Inner projections for two particles on a 4-sphere, with softened dipolar repulsion

Two spin-½ fermions on the surface of a 4-sphere in ℝ⁵ have H = −½(∇₁² + ∇₂²) + V, with V = 5/(1 + r³) along the chord r, for unit radius. E is the second level of symmetry ¹D°, whose states are functions of r times (x₁y₂ − x₂y₁)(z₁ − z₂) + (x₁z₂ − x₂z₁)(y₁ − y₂).

Bounds are rounded outwards (lower ones down, upper ones up). Gaps come from the printed numbers.

Write the state as f(r) times the free state with orbital momenta 1 and 2. On f, H = 7 + K + V, and means ⟨…⟩ have the weight r⁷(4 − r²)² on [0, 2]. Here Krᵏ = ¼k(k + 12) rᵏ − k(k + 6) rᵏ⁻², so Kr² = −16 + 7r² and Kr³ = −27r + (45/4)r³. Its levels are 0, 7, 16, 27, … ⟨Krᵏ⟩ = 0 and ⟨r⟩ = 640/429 give ⟨r²⟩ = 16/7, ⟨r³⟩ = 512/143, ⟨r⁴⟩ = 40/7, ⟨r⁵⟩ = 2048/221, ⟨r⁶⟩ = 320/21, ⟨r⁷⟩ = 8192/323, ⟨r⁸⟩ = 128/3 and ⟨r⁹⟩ = 163840/2261.

Schwarz's inequality gives V ≥ |g⟩⟨g|/⟨g²/V⟩ for any g. Choosing g = (K − ε)f makes this weaker repulsion solvable: it lifts as many of K's levels above ε as the quadratic form G = ⟨fg⟩ + ⟨g²/V⟩ has negative directions. Try f = 1 − (7/16)r², with Kf = 7 − (49/16)r² and 1/V = (1 + r³)/5:
⟨f²⟩ = ⟨1 − (7/8)r² + (49/256)r⁴⟩ = 1 − 2 + 35/32 = 3/32
⟨(1 + r³)f²⟩ = ⟨1 − (7/8)r² + r³ + (49/256)r⁴ − (7/8)r⁵ + (49/256)r⁷⟩ = 620871/1478048.
So G = (620871/7390240)(ε − 7)² − (3/32)(ε − 7), negative from 7.000 to 8.116. Hence E − 7 ≥ 8.115.

At ε = 8.534, one of two levels must be lifted:
f = 1 − 0.1261r² − 0.1916r³
g = −6.5164 + 5.1732r + 0.1934374r² − 0.5203856r³
⟨fg⟩ ≈ −0.2263233
⟨g²/V⟩ ≈ 0.2263023.
G ≈ −0.0000210 < 0, so E − 7 ≥ 8.534. Bazley's projection on 2, 3, 4, 8 and 16 of K's eigenfunctions gives 8.289, 8.515, 8.5371, 8.5385222 and 8.538524913.

Building f from the first n of 1, r², r³, …, with Rayleigh–Ritz in the same, encloses E − 7. Gaps are relative to V's shift of this level, about 1.54.
n | lower | upper | gap | time
3 | 8.5341 | 8.5389 | 0.31% | 10 ms
4 | 8.53815 | 8.53856 | 0.027% | 20 ms
6 | 8.5385173 | 8.5385251 | 0.00051% | 20 ms
8 | 8.53852446 | 8.53852493 | 3.1×10⁻⁵% | 40 ms
12 | 8.53852491330 | 8.53852491336 | 3.9×10⁻⁹% | 70 ms
So 15.53852491330 ≤ E ≤ 15.53852491336.